What an optimal P, Q and G certificate looks like

Example 1: the radical cation of methylenecyclopropene, in 6-31G

C₄H₄⁺, the radical cation of methylenecyclopropene (SMILES C=C1C=C1, with its heavy atoms numbered from the left). Its nuclei are fixed at these points, in Å:
C1 0 0 1.585
C2 0 0 0.242
C3 −0.033 0.67 −1.018
C4 0.033 −0.67 −1.018
H5 −0.438 −0.813 2.152
H6 0.438 0.813 2.152
H7 −0.14 1.607 −1.523
H8 0.14 −1.607 −1.523
We keep 19 electrons in 40 localized ROHF/6-31G orbitals of the doublet, and freeze 8 core electrons. Filled in Hartree–Fock: 1 = σ(C1–C2), 2 = σ(C1–H5), 3 = σ(C1–H6), 4 = σ(C2–C3), 5 = π(C2–C3–C4), 6 = σ(C2–C4), 7 = σ(C3–C4), 8 = σ(C3–H7), 9 = σ(C4–H8). Half filled: 10 = p(C1). Empty: 11 = π*(C1–C2), 12 = σ*(C1–C2), 13 = σ*(C1–H5), 14 = σ*(C1–H6), 15 = σ*(C2–C3), 16 = σ*(C2–C4), 17 = π*(C3–C4), 18 = σ*(C3–C4), 19 = σ*(C3–H7), 20 = σ*(C4–H8). Outer (empty, and beyond the valence shells): 21–24 = s, px, py, pz on C1; 25–28 = s, px, py, pz on C2; 29–32 = s, px, py, pz on C3; 33–36 = s, px, py, pz on C4; 37 = s on H5; 38 = s on H6; 39 = s on H7; 40 = s on H8.

H is the Hamiltonian in these orbitals, defined by its integrals rounded to doubles, and E₀ is its lowest doublet energy, in this finite basis and not the continuum. Energies are in millihartree, measured from the Hartree–Fock energy, rounded to −153.34864 hartree. Hartree–Fock means the solution that our iterations reach, which need not be the lowest. Bounds are proved, rounding errors included, and other numbers are only computed. The bounds are rounded outwards, and the windows between them come from the printed numbers. A solve can stop short of its optimum, usually by under 0.1 millihartree, so two solves of the same program can differ slightly.

A lower bound L comes from a semidefinite program that writes H − L as a sum of squares, plus terms that vanish at this electron number and spin. The P, Q and G conditions supply the squares O†O in which O is a sum of terms a_p a_q (P), of terms a†_p a†_q (Q), or of terms a†_p a_q and a constant (G). We take the state with S_z = S.

An upper bound comes from a trial state, for which we try two or more choices of orbitals and starting point, suggested by a rough solve of a larger program that also has squares of cubic operators, and keep the most promising. Apart from the bound, we compute the state's second-order perturbation correction, from a random sample of its terms if there are too many to sum.

A selected-CI trial state of about 1 million determinants in localized orbitals gives E₀ ≤ −346.8, and second-order perturbation theory would lower its energy by 10.8. P, Q and G give E₀ ≥ −494.9, so the window between the bounds is 148.1 wide.

Each condition splits into blocks by the spin of O. Orbitals are numbered as above, with their spins. Every term of G has its Hartree–Fock mean subtracted. A block's weight is the sum of its squared coefficients, its rank counts its orthogonal squares that weigh over 1 millihartree, and its slack is the mean of its squares in the trial state. The slacks add up to the window, apart from rounding.
block | rank | weight | slack
same-spin P | 729 | 35000 | 9.56
opposite-spin P | 852 | 47000 | 18.66
same-spin Q | 5 | 36 | 0.25
opposite-spin Q | 30 | 2000 | 9.19
spin-conserving G | 487 | 52000 | 93.16
spin-flip G | 331 | 15000 | 17.18

Let Z be a block's Gram matrix, so that its squares sum to Σ Z_AB A†B over its terms A and B. A term's weight is Z_AA. Completing the square on A splits off Z_AA O†O, with O = Σ_B (Z_AB/Z_AA) B. The bound is tight only if O nearly annihilates the ground state. If Hartree–Fock dominates that state, O is built mostly of terms that annihilate Hartree–Fock, and uses the other terms X to cancel what correlation leaves. If X is nearly orthogonal to the rest of those, its best coefficient is about −Σ_B c_B ⟨X†B⟩/⟨X†X⟩, where the c_B are the coefficients of the terms that annihilate Hartree–Fock. Below, means are in the trial state, in thousandths.

Same-spin P. Here are some of its heaviest terms.
term | orbitals | weight
a38↓ a3↓ | outer s(H6) and σ(C1–H6) | 440
a37↑ a2↑ | outer s(H5) and σ(C1–H5) | 400
a40↓ a9↓ | outer s(H8) and σ(C4–H8) | 380
a39↑ a8↑ | outer s(H7) and σ(C3–H7) | 350
a13↓ a2↓ | σ*(C1–H5) and σ(C1–H5) | 300
a12↓ a1↓ | σ*(C1–C2) and σ(C1–C2) | 260
a20↓ a9↓ | σ*(C4–H8) and σ(C4–H8) | 240
a18↓ a7↓ | σ*(C3–C4) and σ(C3–C4) | 220

Complete the square on a38↓ a3↓. Its largest terms are these.
term B | orbitals | coefficient | ⟨B†B⟩
a38↓ a3↓ | outer s(H6) and σ(C1–H6) | 1.00 | 0.036
a14↓ a3↓ | σ*(C1–H6) and σ(C1–H6) | 0.38 | 0.87
a27↓ a3↓ | outer py(C2) and σ(C1–H6) | −0.10 | 1.4
a23↓ a3↓ | outer py(C1) and σ(C1–H6) | 0.09 | 0.60
a38↓ a2↓ | outer s(H6) and σ(C1–H5) | −0.09 | 0.89
a28↓ a3↓ | outer pz(C2) and σ(C1–H6) | −0.06 | 0.64
a38↓ a5↓ | outer s(H6) and π(C2–C3–C4) | −0.05 | 0.89
a38↓ a4↓ | outer s(H6) and σ(C2–C3) | −0.05 | 0.92
With only the terms that annihilate Hartree–Fock, ⟨O†O⟩ would be 0.08. With all its terms it is 0.08.

Complete the square on a18↓ a7↓. Its largest terms are these.
term B | orbitals | coefficient | ⟨B†B⟩
a18↓ a7↓ | σ*(C3–C4) and σ(C3–C4) | 1.00 | 2.6
a29↓ a7↓ | outer s(C3) and σ(C3–C4) | −0.28 | 1.0
a33↓ a7↓ | outer s(C4) and σ(C3–C4) | 0.28 | 1.0
a32↓ a7↓ | outer pz(C3) and σ(C3–C4) | 0.26 | 0.92
a36↓ a7↓ | outer pz(C4) and σ(C3–C4) | −0.26 | 0.92
a31↓ a7↓ | outer py(C3) and σ(C3–C4) | 0.25 | 0.55
a35↓ a7↓ | outer py(C4) and σ(C3–C4) | 0.25 | 0.55
a19↓ a8↓ | σ*(C3–H7) and σ(C3–H7) | 0.19 | 1.4
With only the terms that annihilate Hartree–Fock, ⟨O†O⟩ would be 1.2. With all its terms it is 1.3.

Opposite-spin P. Here are some of its heaviest terms.
term | orbitals | weight
a2↑ a37↓ | σ(C1–H5) and outer s(H5) | 320
a40↑ a40↓ | outer s(H8) | 310
a8↑ a39↓ | σ(C3–H7) and outer s(H7) | 310
a37↑ a2↓ | outer s(H5) and σ(C1–H5) | 310
a37↑ a37↓ | outer s(H5) | 300
a39↑ a8↓ | outer s(H7) and σ(C3–H7) | 280
a8↑ a19↓ | σ(C3–H7) and σ*(C3–H7) | 210
a13↑ a2↓ | σ*(C1–H5) and σ(C1–H5) | 200

Complete the square on a2↑ a37↓. The largest term of O that doesn't annihilate Hartree–Fock is X = a2↑ a2↓, for σ(C1–H5), with ⟨X†X⟩ = 981. The largest that do are these.
term B | orbitals | coefficient | ⟨B†B⟩ | ⟨X†B⟩
a2↑ a37↓ | σ(C1–H5) and outer s(H5) | 1.00 | 0.24 | 3
a2↑ a13↓ | σ(C1–H5) and σ*(C1–H5) | 0.45 | 3.1 | −16
a37↑ a2↓ | outer s(H5) and σ(C1–H5) | −0.28 | 0.21 | 1
a13↑ a13↓ | σ*(C1–H5) | −0.24 | 6.6 | −79
a13↑ a37↓ | σ*(C1–H5) and outer s(H5) | −0.23 | 0.069 | −7
a37↑ a37↓ | outer s(H5) | −0.23 | 0.51 | −22
a37↑ a13↓ | outer s(H5) and σ*(C1–H5) | −0.18 | 0.060 | −7
a2↑ a23↓ | σ(C1–H5) and outer py(C1) | −0.15 | 0.86 | 4
These suggest −(1.00·3 − 0.45·16 − 0.28·1 + 0.24·79 + 0.23·7 + 0.23·22 + 0.18·7 − 0.15·4)/981 = −0.022 for the coefficient of X, and the certificate has −0.027.
With only the terms that annihilate Hartree–Fock, ⟨O†O⟩ would be 0.69. With all its terms it is 0.22.

Complete the square on a37↑ a37↓. The largest term of O that doesn't annihilate Hartree–Fock is X = a2↑ a2↓, for σ(C1–H5), with ⟨X†X⟩ = 981. The largest that do are these.
term B | orbitals | coefficient | ⟨B†B⟩ | ⟨X†B⟩
a37↑ a37↓ | outer s(H5) | 1.00 | 0.51 | −22
a13↑ a13↓ | σ*(C1–H5) | 0.36 | 6.6 | −79
a2↑ a37↓ | σ(C1–H5) and outer s(H5) | −0.25 | 0.24 | 3
a37↑ a2↓ | outer s(H5) and σ(C1–H5) | −0.22 | 0.21 | 1
a13↑ a2↓ | σ*(C1–H5) and σ(C1–H5) | −0.22 | 2.5 | 10
These suggest −(−1.00·22 − 0.36·79 − 0.25·3 − 0.22·1 − 0.22·10)/981 = 0.055 for the coefficient of X, and the certificate has 0.071.
With only the terms that annihilate Hartree–Fock, ⟨O†O⟩ would be 3.2. With all its terms it is 0.42.

Opposite-spin Q. Here are some of its heaviest terms.
term | orbitals | weight
a†9↑ a†9↓ | σ(C4–H8) | 220
a†3↑ a†3↓ | σ(C1–H6) | 210
a†1↑ a†1↓ | σ(C1–C2) | 170
a†7↑ a†7↓ | σ(C3–C4) | 140
a†4↑ a†4↓ | σ(C2–C3) | 110
a†5↑ a†5↓ | π(C2–C3–C4) | 53
a†5↑ a†7↓ | π(C2–C3–C4) and σ(C3–C4) | 23
a†7↑ a†5↓ | σ(C3–C4) and π(C2–C3–C4) | 22

Complete the square on a†9↑ a†9↓. The largest term of O that doesn't annihilate Hartree–Fock is X = a†20↑ a†20↓, for σ*(C4–H8), with ⟨X†X⟩ = 987. The largest that do are these.
term B | orbitals | coefficient | ⟨B†B⟩ | ⟨X†B⟩
a†9↑ a†9↓ | σ(C4–H8) | 1.00 | 8.1 | −74
a†7↑ a†7↓ | σ(C3–C4) | 0.15 | 5.3 | −5
a†6↑ a†6↓ | σ(C2–C4) | 0.13 | 6.8 | −5
a†7↑ a†9↓ | σ(C3–C4) and σ(C4–H8) | 0.12 | 0.85 | 3
a†9↑ a†7↓ | σ(C4–H8) and σ(C3–C4) | 0.12 | 0.88 | 3
a†6↑ a†9↓ | σ(C2–C4) and σ(C4–H8) | 0.10 | 1.0 | 5
a†9↑ a†6↓ | σ(C4–H8) and σ(C2–C4) | 0.09 | 1.0 | 5
a†5↑ a†5↓ | π(C2–C3–C4) | 0.07 | 17.0 | −3
These suggest −(−1.00·74 − 0.15·5 − 0.13·5 + 0.12·3 + 0.12·3 + 0.10·5 + 0.09·5 − 0.07·3)/987 = 0.075 for the coefficient of X, and the certificate has 0.095.
With only the terms that annihilate Hartree–Fock, ⟨O†O⟩ would be 10.7. With all its terms it is 5.8.

Spin-conserving G. Here are some of its heaviest terms.
term | orbitals | weight
a†1↓ a12↓ | σ*(C1–C2) → σ(C1–C2) | 440
a†3↓ a38↓ | outer s(H6) → σ(C1–H6) | 430
a†2↑ a37↑ | outer s(H5) → σ(C1–H5) | 410
a†9↓ a40↓ | outer s(H8) → σ(C4–H8) | 400
a†7↓ a18↓ | σ*(C3–C4) → σ(C3–C4) | 390
a†1↑ a12↑ | σ*(C1–C2) → σ(C1–C2) | 370
a†2↓ a13↓ | σ*(C1–H5) → σ(C1–H5) | 370
a†9↑ a40↑ | outer s(H8) → σ(C4–H8) | 370

Complete the square on a†1↓ a12↓. The largest term of O that doesn't annihilate Hartree–Fock is X = a†12↑ a1↑, for σ(C1–C2) → σ*(C1–C2), with ⟨X†X⟩ = 986. The largest that do are these.
term B | orbitals | coefficient | ⟨B†B⟩ | ⟨X†B⟩
a†1↓ a12↓ | σ*(C1–C2) → σ(C1–C2) | 1.00 | 7.3 | −51
a†1↑ a12↑ | σ*(C1–C2) → σ(C1–C2) | 0.71 | 6.6 | 0
a†1↓ a25↓ | outer s(C2) → σ(C1–C2) | 0.30 | 0.61 | −4
a†1↓ a24↓ | outer pz(C1) → σ(C1–C2) | 0.23 | 0.64 | −5
a†1↑ a25↑ | outer s(C2) → σ(C1–C2) | 0.20 | 0.54 | 0
These suggest −(−1.00·51 − 0.30·4 − 0.23·5)/986 = 0.054 for the coefficient of X, and the certificate has 0.116.
With only the terms that annihilate Hartree–Fock, ⟨O†O⟩ would be 46.0. With all its terms it is 6.3.

Complete the square on a†9↑ a40↑. The largest term of O that doesn't annihilate Hartree–Fock is X = a†20↓ a9↓, for σ(C4–H8) → σ*(C4–H8), with ⟨X†X⟩ = 985. The largest that do are these.
term B | orbitals | coefficient | ⟨B†B⟩ | ⟨X†B⟩
a†9↑ a40↑ | outer s(H8) → σ(C4–H8) | 1.00 | 0.91 | −8
a†9↓ a40↓ | outer s(H8) → σ(C4–H8) | 0.46 | 0.91 | 0
a†9↑ a20↑ | σ*(C4–H8) → σ(C4–H8) | 0.27 | 7.7 | −74
a†9↓ a9↓ | σ(C4–H8) | −0.17 | 13.2 | 7
a†4↑ a40↑ | outer s(H8) → σ(C2–C3) | 0.15 | 0.036 | 0
These suggest −(−1.00·8 − 0.27·74 − 0.17·7)/985 = 0.030 for the coefficient of X, and the certificate has 0.036.
With only the terms that annihilate Hartree–Fock, ⟨O†O⟩ would be 2.9. With all its terms it is 0.81.

Spin-flip G. Here are some of its heaviest terms.
term | orbitals | weight
a†2↑ a37↓ | outer s(H5) → σ(C1–H5) | 240
a†8↑ a39↓ | outer s(H7) → σ(C3–H7) | 230
a†2↓ a37↑ | outer s(H5) → σ(C1–H5) | 210
a†8↓ a39↑ | outer s(H7) → σ(C3–H7) | 190
a†8↑ a19↓ | σ*(C3–H7) → σ(C3–H7) | 140
a†2↓ a13↑ | σ*(C1–H5) → σ(C1–H5) | 130
a†8↓ a19↑ | σ*(C3–H7) → σ(C3–H7) | 120
a†1↓ a12↑ | σ*(C1–C2) → σ(C1–C2) | 100

Complete the square on a†2↑ a37↓. The largest term of O that doesn't annihilate Hartree–Fock is X = a†13↑ a2↓, for σ(C1–H5) → σ*(C1–H5), with ⟨X†X⟩ = 983. The largest that do are these.
term B | orbitals | coefficient | ⟨B†B⟩ | ⟨X†B⟩
a†2↑ a37↓ | outer s(H5) → σ(C1–H5) | 1.00 | 0.70 | 7
a†2↑ a13↓ | σ*(C1–H5) → σ(C1–H5) | 0.34 | 6.8 | 79
a†2↑ a23↓ | outer py(C1) → σ(C1–H5) | −0.15 | 0.23 | 4
a†2↑ a27↓ | outer py(C2) → σ(C1–H5) | 0.13 | 0.041 | 2
a†37↑ a37↓ | outer s(H5) | −0.12 | 0.43 | 0
a†10↑ a37↓ | outer s(H5) → p(C1) | 0.09 | 0.11 | 0
These suggest −(1.00·7 + 0.34·79 − 0.15·4 + 0.13·2)/983 = −0.034 for the coefficient of X, and the certificate has −0.039.
With only the terms that annihilate Hartree–Fock, ⟨O†O⟩ would be 2.0. With all its terms it is 0.17.

Complete the square on a†8↓ a39↑. The largest term of O that doesn't annihilate Hartree–Fock is X = a†19↓ a8↑, for σ(C3–H7) → σ*(C3–H7), with ⟨X†X⟩ = 984. The largest that do are these.
term B | orbitals | coefficient | ⟨B†B⟩ | ⟨X†B⟩
a†8↓ a39↑ | outer s(H7) → σ(C3–H7) | 1.00 | 0.66 | 8
a†8↓ a19↑ | σ*(C3–H7) → σ(C3–H7) | 0.47 | 6.6 | 74
a†8↓ a31↑ | outer py(C3) → σ(C3–H7) | 0.45 | 0.23 | −4
a†8↓ a32↑ | outer pz(C3) → σ(C3–H7) | −0.25 | 0.32 | 2
a†6↓ a39↑ | outer s(H7) → σ(C2–C4) | 0.10 | 0.032 | 2
a†39↓ a39↑ | outer s(H7) | −0.10 | 0.51 | 0
a†8↓ a28↑ | outer pz(C2) → σ(C3–H7) | −0.09 | 0.022 | 0
These suggest −(1.00·8 + 0.47·74 − 0.45·4 − 0.25·2 + 0.10·2)/984 = −0.041 for the coefficient of X, and the certificate has −0.050.
With only the terms that annihilate Hartree–Fock, ⟨O†O⟩ would be 3.0. With all its terms it is 0.41.

Example 2: HC≡C···H···NO with H1 1.06 Å from C2 and 2.35 Å from N (doublet), in 6-31G

The definitions and methods carry over from above, with every symbol now referring to this example.

The reacting complex HC≡C···H···NO, with H1 1.06 Å from C2 and 2.35 Å from N, in a straight line. Its nuclei are fixed at these points, in Å:
H1 0.224 −0.581 0
C2 0.07 −1.63 0
C3 −0.103 −2.811 0
H4 −0.255 −3.85 0
N 0.565 1.744 0
O −0.467 2.358 0
We keep 21 electrons in 36 localized ROHF/6-31G orbitals of the doublet, and freeze 8 core electrons. Filled in Hartree–Fock: 1 = σ(H1–C2), 2 = σ(C2–C3), 3 = πz(C2–C3), 4 = π(C2–C3), 5 = σ(C3–H4), 6 = s(N), 7 = σ(N–O), 8 = π(N–O), 9 = πz(N–O), 10 = sp(O). Half filled: 11 = π*(N–O). Empty: 12 = σ*(H1–C2), 13 = σ*(C2–C3), 14 = πz*(C2–C3), 15 = π*(C2–C3), 16 = σ*(C3–H4), 17 = πz*(N–O), 18 = σ*(N–O). Outer (empty, and beyond the valence shells): 19 = s on H1; 20–23 = s, px, py, pz on C2; 24–27 = s, px, py, pz on C3; 28 = s on H4; 29–32 = s, px, py, pz on N; 33–36 = s, px, py, pz on O.

Energies are in millihartree, measured from the Hartree–Fock energy, rounded to −205.95370 hartree.

A selected-CI trial state of about 2 million determinants in localized orbitals gives E₀ ≤ −449.0, and second-order perturbation theory would lower its energy by 5.2. P, Q and G give E₀ ≥ −567.7, so the window between the bounds is 118.7 wide.

block | rank | weight | slack
same-spin P | 429 | 24000 | 7.27
opposite-spin P | 501 | 32000 | 14.66
same-spin Q | 14 | 630 | 1.90
opposite-spin Q | 34 | 3800 | 11.84
spin-conserving G | 341 | 50000 | 69.15
spin-flip G | 236 | 13000 | 13.73

Same-spin P. Here are some of its heaviest terms.
term | orbitals | weight
a29↓ a6↓ | outer s(N) and s(N) | 330
a33↓ a10↓ | outer s(O) and sp(O) | 300
a28↓ a5↓ | outer s(H4) and σ(C3–H4) | 280
a28↑ a5↑ | outer s(H4) and σ(C3–H4) | 270
a13↓ a2↓ | σ*(C2–C3) and σ(C2–C3) | 260
a13↑ a2↑ | σ*(C2–C3) and σ(C2–C3) | 250
a36↓ a9↓ | outer pz(O) and πz(N–O) | 250
a29↑ a6↑ | outer s(N) and s(N) | 240

Complete the square on a29↓ a6↓. Its largest terms are these.
term B | orbitals | coefficient | ⟨B†B⟩
a29↓ a6↓ | outer s(N) and s(N) | 1.00 | 0.56
a30↓ a6↓ | outer px(N) and s(N) | 0.41 | 1.1
a32↓ a9↓ | outer pz(N) and πz(N–O) | 0.36 | 0.28
a31↓ a8↓ | outer py(N) and π(N–O) | 0.30 | 0.87
a31↓ a6↓ | outer py(N) and s(N) | −0.29 | 1.5
a30↓ a8↓ | outer px(N) and π(N–O) | 0.19 | 1.8
a32↓ a17↓ | outer pz(N) and πz*(N–O) | 0.18 | 0.031
With only the terms that annihilate Hartree–Fock, ⟨O†O⟩ would be 0.18. With all its terms it is 0.18.

Complete the square on a33↓ a10↓. Its largest terms are these.
term B | orbitals | coefficient | ⟨B†B⟩
a33↓ a10↓ | outer s(O) and sp(O) | 1.00 | 0.62
a36↓ a9↓ | outer pz(O) and πz(N–O) | 0.61 | 0.43
a35↓ a8↓ | outer py(O) and π(N–O) | 0.53 | 1.0
a34↓ a10↓ | outer px(O) and sp(O) | −0.47 | 1.9
a34↓ a8↓ | outer px(O) and π(N–O) | 0.32 | 2.0
With only the terms that annihilate Hartree–Fock, ⟨O†O⟩ would be 0.27. With all its terms it is 0.26.

Opposite-spin P. Here are some of its heaviest terms.
term | orbitals | weight
a28↑ a28↓ | outer s(H4) | 340
a5↑ a26↓ | σ(C3–H4) and outer py(C3) | 260
a19↑ a19↓ | outer s(H1) | 250
a5↑ a28↓ | σ(C3–H4) and outer s(H4) | 250
a26↑ a5↓ | outer py(C3) and σ(C3–H4) | 250
a28↑ a5↓ | outer s(H4) and σ(C3–H4) | 240
a1↑ a19↓ | σ(H1–C2) and outer s(H1) | 230
a19↑ a1↓ | outer s(H1) and σ(H1–C2) | 220

Complete the square on a28↑ a28↓. The largest term of O that doesn't annihilate Hartree–Fock is X = a5↑ a5↓, for σ(C3–H4), with ⟨X†X⟩ = 982. The largest that do are these.
term B | orbitals | coefficient | ⟨B†B⟩ | ⟨X†B⟩
a28↑ a28↓ | outer s(H4) | 1.00 | 0.62 | −24
a16↑ a16↓ | σ*(C3–H4) | 0.34 | 6.1 | −76
a16↑ a5↓ | σ*(C3–H4) and σ(C3–H4) | −0.19 | 3.1 | −8
a5↑ a16↓ | σ(C3–H4) and σ*(C3–H4) | −0.19 | 3.1 | −8
a26↑ a26↓ | outer py(C3) | 0.17 | 0.093 | −7
These suggest −(−1.00·24 − 0.34·76 + 0.19·8 + 0.19·8 − 0.17·7)/982 = 0.049 for the coefficient of X, and the certificate has 0.064.
With only the terms that annihilate Hartree–Fock, ⟨O†O⟩ would be 2.6. With all its terms it is 0.28.

Complete the square on a5↑ a28↓. The largest term of O that doesn't annihilate Hartree–Fock is X = a5↑ a5↓, for σ(C3–H4), with ⟨X†X⟩ = 982. The largest that do are these.
term B | orbitals | coefficient | ⟨B†B⟩ | ⟨X†B⟩
a5↑ a28↓ | σ(C3–H4) and outer s(H4) | 1.00 | 0.39 | 5
a5↑ a16↓ | σ(C3–H4) and σ*(C3–H4) | 0.66 | 3.1 | −8
a5↑ a26↓ | σ(C3–H4) and outer py(C3) | −0.56 | 0.56 | 3
a26↑ a5↓ | outer py(C3) and σ(C3–H4) | −0.39 | 0.56 | 3
a16↑ a28↓ | σ*(C3–H4) and outer s(H4) | −0.33 | 0.051 | −7
a16↑ a16↓ | σ*(C3–H4) | −0.27 | 6.1 | −76
a28↑ a16↓ | outer s(H4) and σ*(C3–H4) | −0.23 | 0.051 | −7
These suggest −(1.00·5 − 0.66·8 − 0.56·3 − 0.39·3 + 0.33·7 + 0.27·76 + 0.23·7)/982 = −0.022 for the coefficient of X, and the certificate has −0.028.
With only the terms that annihilate Hartree–Fock, ⟨O†O⟩ would be 0.95. With all its terms it is 0.32.

Same-spin Q. Here are some of its heaviest terms.
term | orbitals | weight
a†18↓ a†7↓ | σ*(N–O) and σ(N–O) | 100
a†17↓ a†9↓ | πz*(N–O) and πz(N–O) | 60
a†11↓ a†8↓ | π*(N–O) and π(N–O) | 56
a†17↑ a†9↑ | πz*(N–O) and πz(N–O) | 55
a†18↑ a†7↑ | σ*(N–O) and σ(N–O) | 50
a†11↑ a†8↑ | π*(N–O) and π(N–O) | 47
a†17↑ a†7↑ | πz*(N–O) and σ(N–O) | 32
a†11↑ a†7↑ | π*(N–O) and σ(N–O) | 27

Complete the square on a†18↓ a†7↓. The largest term of O that doesn't annihilate Hartree–Fock is X = a†31↓ a†11↓, for outer py(N) and π*(N–O), with ⟨X†X⟩ = 962. The largest that do are these.
term B | orbitals | coefficient | ⟨B†B⟩ | ⟨X†B⟩
a†18↓ a†7↓ | σ*(N–O) and σ(N–O) | 1.00 | 3.0 | 0
a†17↓ a†9↓ | πz*(N–O) and πz(N–O) | 0.68 | 8.0 | 0
a†11↓ a†8↓ | π*(N–O) and π(N–O) | 0.66 | 7.0 | 14
a†18↓ a†10↓ | σ*(N–O) and sp(O) | 0.25 | 6.9 | 0
a†33↓ a†10↓ | outer s(O) and sp(O) | 0.20 | 6.0 | 0
a†18↓ a†6↓ | σ*(N–O) and s(N) | 0.14 | 12.2 | 0
These suggest −(0.66·14)/962 = −0.010 for the coefficient of X, and the certificate has −0.014.
With only the terms that annihilate Hartree–Fock, ⟨O†O⟩ would be 6.7. With all its terms it is 6.4.

Opposite-spin Q. Here are some of its heaviest terms.
term | orbitals | weight
a†10↑ a†10↓ | sp(O) | 450
a†6↑ a†6↓ | s(N) | 420
a†5↑ a†5↓ | σ(C3–H4) | 250
a†1↑ a†1↓ | σ(H1–C2) | 220
a†7↑ a†7↓ | σ(N–O) | 190
a†8↑ a†8↓ | π(N–O) | 150
a†9↑ a†9↓ | πz(N–O) | 150
a†2↑ a†2↓ | σ(C2–C3) | 130

Complete the square on a†10↑ a†10↓. The largest term of O that doesn't annihilate Hartree–Fock is X = a†17↑ a†17↓, for πz*(N–O), with ⟨X†X⟩ = 932. The largest that do are these.
term B | orbitals | coefficient | ⟨B†B⟩ | ⟨X†B⟩
a†10↑ a†10↓ | sp(O) | 1.00 | 3.2 | −25
a†8↑ a†8↓ | π(N–O) | 0.24 | 2.7 | −11
a†9↑ a†9↓ | πz(N–O) | 0.21 | 27.9 | −150
a†7↑ a†7↓ | σ(N–O) | 0.19 | 4.4 | −8
a†17↑ a†9↓ | πz*(N–O) and πz(N–O) | −0.12 | 17.6 | −9
These suggest −(−1.00·25 − 0.24·11 − 0.21·150 − 0.19·8 + 0.12·9)/932 = 0.064 for the coefficient of X, and the certificate has 0.093.
With only the terms that annihilate Hartree–Fock, ⟨O†O⟩ would be 8.8. With all its terms it is 3.5.

Spin-conserving G. Here are some of its heaviest terms.
term | orbitals | weight
a†7↓ a18↓ | σ*(N–O) → σ(N–O) | 530
a†7↑ a18↑ | σ*(N–O) → σ(N–O) | 510
a†2↓ a13↓ | σ*(C2–C3) → σ(C2–C3) | 470
a†2↑ a13↑ | σ*(C2–C3) → σ(C2–C3) | 450
a†10↓ a33↓ | outer s(O) → sp(O) | 430
a†6↓ a29↓ | outer s(N) → s(N) | 400
a†10↑ a33↑ | outer s(O) → sp(O) | 370
a†1↓ a12↓ | σ*(H1–C2) → σ(H1–C2) | 360

Complete the square on a†7↓ a18↓. The largest term of O that doesn't annihilate Hartree–Fock is X = a†17↑ a9↑, for πz(N–O) → πz*(N–O), with ⟨X†X⟩ = 940. The largest that do are these.
term B | orbitals | coefficient | ⟨B†B⟩ | ⟨X†B⟩
a†7↓ a18↓ | σ*(N–O) → σ(N–O) | 1.00 | 11.6 | −52
a†7↑ a18↑ | σ*(N–O) → σ(N–O) | 0.73 | 12.2 | −32
a†9↓ a17↓ | πz*(N–O) → πz(N–O) | 0.29 | 38.6 | −150
a†8↓ a11↓ | π*(N–O) → π(N–O) | 0.27 | 31.7 | −96
a†9↑ a17↑ | πz*(N–O) → πz(N–O) | 0.26 | 45.1 | 0
a†10↑ a10↑ | sp(O) | −0.25 | 8.4 | 0
These suggest −(−1.00·52 − 0.73·32 − 0.29·150 − 0.27·96)/940 = 0.154 for the coefficient of X, and the certificate has 0.192.
With only the terms that annihilate Hartree–Fock, ⟨O†O⟩ would be 134. With all its terms it is 4.8.

Complete the square on a†10↓ a33↓. The largest term of O that doesn't annihilate Hartree–Fock is X = a†17↑ a9↑, for πz(N–O) → πz*(N–O), with ⟨X†X⟩ = 940. The largest that do are these.
term B | orbitals | coefficient | ⟨B†B⟩ | ⟨X†B⟩
a†10↓ a33↓ | outer s(O) → sp(O) | 1.00 | 3.0 | −17
a†10↑ a33↑ | outer s(O) → sp(O) | 0.79 | 3.0 | −12
a†9↓ a36↓ | outer pz(O) → πz(N–O) | 0.44 | 3.4 | −18
a†8↓ a35↓ | outer py(O) → π(N–O) | 0.39 | 3.2 | −13
a†10↓ a34↓ | outer px(O) → sp(O) | −0.38 | 1.5 | 9
a†10↑ a34↑ | outer px(O) → sp(O) | −0.32 | 1.5 | 2
a†9↑ a36↑ | outer pz(O) → πz(N–O) | 0.30 | 3.4 | 0
These suggest −(−1.00·17 − 0.79·12 − 0.44·18 − 0.39·13 − 0.38·9 − 0.32·2)/940 = 0.046 for the coefficient of X, and the certificate has 0.110.
With only the terms that annihilate Hartree–Fock, ⟨O†O⟩ would be 87.1. With all its terms it is 4.7.

Spin-flip G. Here are some of its heaviest terms.
term | orbitals | weight
a†5↑ a26↓ | outer py(C3) → σ(C3–H4) | 210
a†5↓ a26↑ | outer py(C3) → σ(C3–H4) | 200
a†1↑ a19↓ | outer s(H1) → σ(H1–C2) | 190
a†5↑ a28↓ | outer s(H4) → σ(C3–H4) | 190
a†5↑ a16↓ | σ*(C3–H4) → σ(C3–H4) | 180
a†5↓ a28↑ | outer s(H4) → σ(C3–H4) | 180
a†5↓ a16↑ | σ*(C3–H4) → σ(C3–H4) | 170
a†6↑ a6↓ | s(N) | 170

Complete the square on a†5↑ a26↓. The largest term of O that doesn't annihilate Hartree–Fock is X = a†16↑ a5↓, for σ(C3–H4) → σ*(C3–H4), with ⟨X†X⟩ = 984. The largest that do are these.
term B | orbitals | coefficient | ⟨B†B⟩ | ⟨X†B⟩
a†5↑ a26↓ | outer py(C3) → σ(C3–H4) | 1.00 | 0.20 | 5
a†5↑ a28↓ | outer s(H4) → σ(C3–H4) | −0.61 | 0.86 | 7
a†5↑ a16↓ | σ*(C3–H4) → σ(C3–H4) | −0.49 | 7.1 | 76
a†5↑ a20↓ | outer s(C2) → σ(C3–H4) | −0.22 | 0.060 | 2
a†5↑ a25↓ | outer px(C3) → σ(C3–H4) | 0.14 | 0.47 | 1
a†5↑ a24↓ | outer s(C3) → σ(C3–H4) | −0.13 | 0.41 | −3
a†16↑ a26↓ | outer py(C3) → σ*(C3–H4) | −0.10 | 0.71 | 3
a†5↑ a22↓ | outer py(C2) → σ(C3–H4) | 0.10 | 0.038 | 0
These suggest −(1.00·5 − 0.61·7 − 0.49·76 − 0.22·2 + 0.14·1 + 0.13·3 − 0.10·3)/984 = 0.037 for the coefficient of X, and the certificate has 0.040.
With only the terms that annihilate Hartree–Fock, ⟨O†O⟩ would be 2.5. With all its terms it is 0.25.

Complete the square on a†5↓ a26↑. The largest term of O that doesn't annihilate Hartree–Fock is X = a†16↓ a5↑, for σ(C3–H4) → σ*(C3–H4), with ⟨X†X⟩ = 984. The largest that do are these.
term B | orbitals | coefficient | ⟨B†B⟩ | ⟨X†B⟩
a†5↓ a26↑ | outer py(C3) → σ(C3–H4) | 1.00 | 0.20 | 5
a†5↓ a28↑ | outer s(H4) → σ(C3–H4) | −0.66 | 0.86 | 7
a†5↓ a16↑ | σ*(C3–H4) → σ(C3–H4) | −0.48 | 7.1 | 76
a†5↓ a20↑ | outer s(C2) → σ(C3–H4) | −0.21 | 0.060 | 2
a†5↓ a25↑ | outer px(C3) → σ(C3–H4) | 0.14 | 0.47 | 1
a†5↓ a24↑ | outer s(C3) → σ(C3–H4) | −0.12 | 0.41 | −3
These suggest −(1.00·5 − 0.66·7 − 0.48·76 − 0.21·2 + 0.14·1 + 0.12·3)/984 = 0.037 for the coefficient of X, and the certificate has 0.039.
With only the terms that annihilate Hartree–Fock, ⟨O†O⟩ would be 2.5. With all its terms it is 0.26.